Where Temple's bound loses for ¹Σ⁺, ³Σ⁺ and ³Π in BHe₂⁷⁺ (line with spacings R and 2R, R = 0.8 bohr)

Two electrons move in the continuum around fixed nuclei: B, He(1) and He(2) lie on a line in that order, with spacings R and 2R, where R = 0.8. In atomic units Ĥ = h₁ + h₂ + 1/r₁₂, with h = −∇²/2 − 5/r_B − 2/r_He(1) − 2/r_He(2). Energies omit the nuclear repulsion, 10/0.8 + 4/1.6 + 10/2.4 ≈ 19.167. The point group is C∞v, of whose rotations about the z axis only multiples of 45° are used to sort the states. In each of the sectors ¹Σ⁺ (totally symmetric), ³Σ⁺ and ³Π (transforming like x), the levels are E₀ ≤ E₁ ≤ …, with each multiplet counted once. How is a trial function's residual spread over kinetic energy, and what does weighting it gain?

Bounds are rounded outwards (lower ones and ρ down, upper ones up), and gaps and percentages come from the printed numbers. Gaps, w and w·m are rounded up, and shares of ‖r‖² down.

Certified lower bounds on the levels of h include −15.890 (1σ), −8.228 (2σ), −5.956 (1π), −5.463 (3σ), −5.209 (4σ), −3.881 (2π) and −3.106 (3π). Their sums bound the levels of Ĥ, as the repulsion is positive. Bazley's projection, 1/r₁₂ ≥ (Q r₁₂ Q)⁻¹ with Q spanned by the pairs of 27 orbitals, restores part of it:

sector | some low configurations without repulsion | Bazley's E₀ ≥ | Bazley's E₁ ≥
¹Σ⁺ | (1σ)² −31.780, 1σ 2σ −24.118, 1σ 3σ −21.353 | −29.118 | −22.754
³Σ⁺ | 1σ 2σ −24.118, 1σ 3σ −21.353, 1σ 4σ −21.099 | −22.963 | −20.804
³Π | 1σ 1π −21.846, 1σ 2π −19.771, 1σ 3π −18.996 | −20.706 | −19.091

For a normalized ψ of K symmetrized correlated Gaussians, λ = ⟨Ĥ⟩ is an upper bound and r = (Ĥ − λ)ψ is the residual. If λ < ρ ≤ E₁, then (Ĥ − E₀)(Ĥ − ρ) ≥ 0, which gives Temple's E₀ ≥ λ − ‖r‖²/(ρ − λ). Even with half its kinetic energy, h is certified to stay above −32. So with T the electrons' kinetic energy and any s > 0, Ĥ + c ≥ (T + s)/2 for c = 64 + s/2. Dividing the product by Ĥ + c discounts the residual's short wavelengths, and gives the weighted bound E₀ ≥ λ − μ(ρ + c)/(ρ − λ) for a certified μ ≥ 2⟨r|(T + s)⁻¹|r⟩. Both norms are rounded up far enough to cover the rounding of λ.

Both norms come from m(t) = ⟨r|exp(−tT)|r⟩, in which kinetic energies above about 1/t are damped: ‖r‖² = m(0), and μ must be at least 2∫exp(−st)m(t)dt over t > 0. That integrand is convex, so trapezoids overestimate it, and any μ ≥ Σ w·m will do. The weight w is exp(−st) times the lengths of the intervals beside t, with 2/s for the unbounded one. Each sector's first table has m for several bases, and that sum for the largest, all rounded up. Its second compares some smaller bases' gaps with their error, estimated by the height δ of their λ above the best one.

¹Σ⁺ has ρ = −22.754, s = 20 and c = 74:

t | m, K = 8 | m, K = 32 | m, K = 128 | w | w·m
0 | 105 | 21.3 | 3.43 | 2.00×10⁻⁷ | 6.86×10⁻⁷
2×10⁻⁷ | not computed | not computed | 0.298 | 1.00×10⁻⁶ | 2.98×10⁻⁷
1×10⁻⁶ | not computed | not computed | 0.0745 | 4.80×10⁻⁶ | 3.58×10⁻⁷
5×10⁻⁶ | not computed | 3.29 | 0.0196 | 1.90×10⁻⁵ | 3.73×10⁻⁷
2×10⁻⁵ | not computed | 1.29 | 0.00607 | 9.50×10⁻⁵ | 5.77×10⁻⁷
0.0001 | 22.2 | 0.497 | 0.00165 | 0.000480 | 7.92×10⁻⁷
0.0005 | 7.13 | 0.145 | 0.000443 | 0.00189 | 8.38×10⁻⁷
0.002 | 2.44 | 0.0345 | 0.000140 | 0.00913 | 1.28×10⁻⁶
0.01 | 0.477 | 0.00604 | 2.97×10⁻⁵ | 0.0393 | 1.17×10⁻⁶
0.05 | 0.0688 | 0.000820 | 3.74×10⁻⁶ | 0.0516 | 1.93×10⁻⁷

The sum is at most 6.57×10⁻⁶. With μ = 6.57×10⁻⁶ and λ = −28.8432679 the gap is 6.57×10⁻⁶·51.246/6.0892679 ≤ 0.0000553, against Temple's 3.43/6.0892679 ≤ 0.564. So E₀ ∈ [−28.8433232, −28.8432679].

K | λ | δ | ‖r‖² | μ | Temple gap/δ | weighted gap/δ
1 | −26.571 | 2.27 | 335 | 3.73 | 39 | 22
2 | −28.265 | 0.578 | 297 | 1.14 | 93 | 18
4 | −28.663 | 0.180 | 206 | 0.329 | 194 | 16
8 | −28.806 | 0.0373 | 105 | 0.0795 | 465 | 18

³Σ⁺ has ρ = −20.804, s = 20 and c = 74:

t | m, K = 16 | m, K = 64 | m, K = 256 | w | w·m
0 | 55.2 | 12.8 | 2.13 | 2.00×10⁻⁷ | 4.26×10⁻⁷
2×10⁻⁷ | not computed | not computed | 0.194 | 1.00×10⁻⁶ | 1.94×10⁻⁷
1×10⁻⁶ | not computed | not computed | 0.0461 | 4.80×10⁻⁶ | 2.22×10⁻⁷
5×10⁻⁶ | not computed | 2.05 | 0.0153 | 1.90×10⁻⁵ | 2.91×10⁻⁷
2×10⁻⁵ | not computed | 0.797 | 0.00610 | 9.50×10⁻⁵ | 5.80×10⁻⁷
0.0001 | 8.99 | 0.245 | 0.00232 | 0.000480 | 1.12×10⁻⁶
0.0005 | 2.91 | 0.0811 | 0.000844 | 0.00189 | 1.60×10⁻⁶
0.002 | 0.974 | 0.0241 | 0.000323 | 0.00913 | 2.95×10⁻⁶
0.01 | 0.263 | 0.00510 | 8.15×10⁻⁵ | 0.0393 | 3.21×10⁻⁶
0.05 | 0.0505 | 0.000686 | 1.01×10⁻⁵ | 0.0516 | 5.22×10⁻⁷

The sum is at most 1.12×10⁻⁵. With μ = 1.12×10⁻⁵ and λ = −22.945042 the gap is 1.12×10⁻⁵·53.196/2.141042 ≤ 0.000279, against Temple's 2.13/2.141042 ≤ 0.995. So E₀ ∈ [−22.945321, −22.945042].

K | λ | δ | ‖r‖² | μ | Temple gap/δ | weighted gap/δ
2 | −22.170 | 0.775 | 200 | 1.06 | 189 | 53
4 | −22.632 | 0.313 | 142 | 0.356 | 248 | 33
8 | −22.840 | 0.105 | 102 | 0.173 | 477 | 43
16 | −22.922 | 0.0230 | 55.2 | 0.0373 | 1133 | 41

³Π has ρ = −19.091, s = 20 and c = 74 (its Gaussians also reach ³Φ, which Bazley's bound puts above −18.420):

t | m, K = 16 | m, K = 64 | m, K = 256 | w | w·m
0 | 33.7 | 7.57 | 3.48 | 1.00×10⁻⁶ | 3.48×10⁻⁶
1×10⁻⁶ | not computed | not computed | 0.218 | 5.00×10⁻⁶ | 1.09×10⁻⁶
5×10⁻⁶ | not computed | 0.773 | 0.0432 | 1.90×10⁻⁵ | 8.21×10⁻⁷
2×10⁻⁵ | 9.15 | 0.314 | 0.0170 | 9.50×10⁻⁵ | 1.62×10⁻⁶
0.0001 | 3.18 | 0.0939 | 0.00691 | 0.000480 | 3.32×10⁻⁶
0.0005 | 1.30 | 0.0316 | 0.00221 | 0.00189 | 4.18×10⁻⁶
0.002 | 0.513 | 0.0127 | 0.000721 | 0.00913 | 6.59×10⁻⁶
0.01 | 0.135 | 0.00356 | 0.000184 | 0.0393 | 7.24×10⁻⁶
0.05 | 0.0226 | 0.000568 | 3.18×10⁻⁵ | 0.0516 | 1.65×10⁻⁶

The sum is at most 3.00×10⁻⁵. With μ = 3.01×10⁻⁵ and λ = −20.67749 the gap is 3.01×10⁻⁵·54.909/1.58649 ≤ 0.00105, against Temple's 3.48/1.58649 ≤ 2.20. So E₀ ∈ [−20.67854, −20.67749].

K | λ | δ | ‖r‖² | μ | Temple gap/δ | weighted gap/δ
2 | −20.122 | 0.555 | 174 | 0.816 | 304 | 78
4 | −20.511 | 0.166 | 126 | 0.249 | 535 | 58
8 | −20.629 | 0.0485 | 77.7 | 0.0797 | 1042 | 59
16 | −20.667 | 0.0105 | 33.7 | 0.0167 | 2036 | 55

At most 2.72 m(t) of ‖r‖² can lie at kinetic energies T < 1/t, so the rest lies higher. That share is shown for the largest basis, using a lower bound on its ‖r‖². The table also gives the factors by which the error and the two norms fall as K grows, and the enclosure's width relative to the ionization energy (the ion's ground energy, from a separate trial function, less this level's upper bound: −15.888 + 28.843 = 12.955 for ¹Σ⁺, −15.888 + 22.945 = 7.057 for ³Σ⁺, −15.888 + 20.677 = 4.789 for ³Π).

sector | share of ‖r‖² | K | δ falls by | μ by | ‖r‖² by | width | seconds for the largest basis
¹Σ⁺ | 1 − 2.72·0.298/3.42 ≥ 76% at T > 5000000 | 2 → 8 | 15 | 14 | 2.8 | 0.00043% | 16
³Σ⁺ | 1 − 2.72·0.194/2.12 ≥ 75% at T > 5000000 | 4 → 16 | 14 | 9.5 | 2.6 | 0.0040% | 47
³Π | 1 − 2.72·0.218/3.46 ≥ 82% at T > 1000000 | 4 → 16 | 16 | 15 | 3.7 | 0.022% | 73